An electron and two charges in a hard spheroid

Let r₁ and r₂ be the distances from z = −0.25 and z = 0.25 on the axis. An electron is kept to r₁ + r₂ < 0.75, with ψ = 0 on the boundary and H = −½∇² + 1/r₁ − 3/r₂, in effective atomic units. Enclose E, the lowest level with L_z = 1, in the 3D continuum.

Bounds are rounded outwards (lower ones down, upper ones up), as are the least and greatest ratios before they are added. Gaps come from the printed numbers.

Removing the wall and the repulsion gives E ≥ −9/8.

With ξ, η = (r₁ ± r₂)/0.5 and ψ = (x + iy) f(ξ)g(η), 2r₁r₂(H − ε)ψ/ψ = α(ξ) + β(η), where
  αf = (1 − ξ²)f″ − 4ξf′ − (0.125εξ² + ξ)f,
  βg = (η² − 1)g″ + 4ηg′ + (0.125εη² − 2η)g.
For positive f and g that vanish at the wall, min α + min β ≥ 0 proves E ≥ ε, and max α + max β ≤ 0 proves E ≤ ε, since (H − ε)ψ/ψ then has one sign (Barta). Put ξ = 1 + ½t in f and η = 1 − 2t in g, with derivatives in t from now on. When a quotient's numerator and denominator are expanded in t^j(1 − t)^(n − j), it is a weighted mean of the ratios of their coefficients.

At ε = 101:
  αf = −(4t + t²)f″ − (8 + 4t)f′ − (13.625 + 13.125t + 3.15625t²)f, and a finite α needs f″(1) = −(12/5)f′(1),
  f = (1 − t)(12 − 8t + t²) = 12 − 20t + 9t² − t³,
  α = (−3.5 − 24.5t + 35.5t² + 12.125t³ − 3.15625t⁴)/(12 − 8t + t²),
  with ratios −3.5/12 ≈ −0.292, −38.5/40 ≈ −0.963, −59/49 ≈ −1.204, −4.375/26 ≈ −0.168, 16.46875/5 ≈ 3.294.
  βg = −(t − t²)g″ − (2 − 4t)g′ + (85/8 − 46.5t + 50.5t²)g,
  g = 2 + 8t + 2t² − 22t³ + 16t⁵ − 3t⁶ − 2t⁷,
  β = (5.25 + 12t + 34.25t² − 318.75t³ + 644t⁴ − 175t⁵ − 825.875t⁶ + 786.25t⁷ − 58.5t⁸ − 101t⁹)/(2 + 8t + 2t² − 22t³ + 16t⁵ − 3t⁶ − 2t⁷),
  with ratios 5.25/2 ≈ 2.625, 59.25/26 ≈ 2.279, 319.25/138 ≈ 2.313, 698/384 ≈ 1.818, 784.25/610 ≈ 1.286, 964/568 ≈ 1.697, 850.875/307 ≈ 2.772, 161.625/93 ≈ 1.738, 26.875/15 ≈ 1.792, 2.625/1 ≈ 2.625.
Since −1.21 + 1.28 > 0, E ≥ 101.

At ε = 118:
  αf = −(4t + t²)f″ − (8 + 4t)f′ − (15.75 + 15.25t + 3.6875t²)f,
  f = (1 − t)(58 − 32t − 5t² + 4t³) = 58 − 90t + 27t² + 9t³ − 4t⁴,
  α = (−193.5 + 51.5t + 82.875t² + 19.25t³ − 42.5625t⁴ − 14.75t⁵)/(58 − 32t − 5t² + 4t³),
  with ratios −193.5/58 ≈ −3.336, −916/258 ≈ −3.550, −1646.125/447 ≈ −3.683, −1358.125/377 ≈ −3.602, −516.9375/155 ≈ −3.335, −97.1875/25 ≈ −3.888.
  βg = −(t − t²)g″ − (2 − 4t)g′ + (12.75 − 55t + 59t²)g,
  g = 2 + 10t + 4t² − 31t³ + t⁴ + 26t⁵ − 11t⁶,
  β = (5.5 + 33.5t + 31t² − 603.25t³ + 1201.75t⁴ − 50.5t⁵ − 2105.25t⁶ + 2139t⁷ − 649t⁸)/(2 + 10t + 4t² − 31t³ + t⁴ + 26t⁵ − 11t⁶),
  with ratios 5.5/2 ≈ 2.750, 77.5/26 ≈ 2.981, 419.5/130 ≈ 3.227, 594.25/315 ≈ 1.887, 208/396 ≈ 0.525, 824.5/262 ≈ 3.147, 243.75/89 ≈ 2.739, 32.25/15 ≈ 2.150, 2.75/1 ≈ 2.750.
Since −3.33 + 3.23 < 0, E ≤ 118.

Polynomials fitted to flatten α and β do better, and are checked exactly. Numerical solutions guide the fits and each ε. The ranges are taken at ε ≈ E, and gaps are relative to the rise 111 above the free level for charge 3.
degree | range of α | range of β | lower | upper | relative gap | seconds
2 | 9.5 | 5.4 | 88 | 189 | 0.91 | 0.1
3 | 1.6 | 3.6 | 95 | 160 | 0.59 | 0.2
4 | 0.20 | 0.94 | 106.1 | 114.3 | 0.074 | 0.1
6 | 0.0011 | 0.078 | 109.24 | 109.75 | 0.0046 | 0.1
8 | 4.0e-6 | 0.0037 | 109.475 | 109.500 | 2.3e-4 | 0.1
11 | 1.1e-10 | 2.4e-5 | 109.48745 | 109.48761 | 1.4e-6 | 0.2
15 | 9.3e-15 | 6.2e-9 | 109.487528613 | 109.487528654 | 3.7e-10 | 0.3
α and β approach the separation constants −2.053 and 2.053 (uncertified).

Scaling the wall and both foci together:
focus's z | lower | upper
0.175 | 228.4558 | 228.4559
0.225 | 136.1925 | 136.1926
0.25 | 109.4875 | 109.4876
0.35 | 54.1178 | 54.1179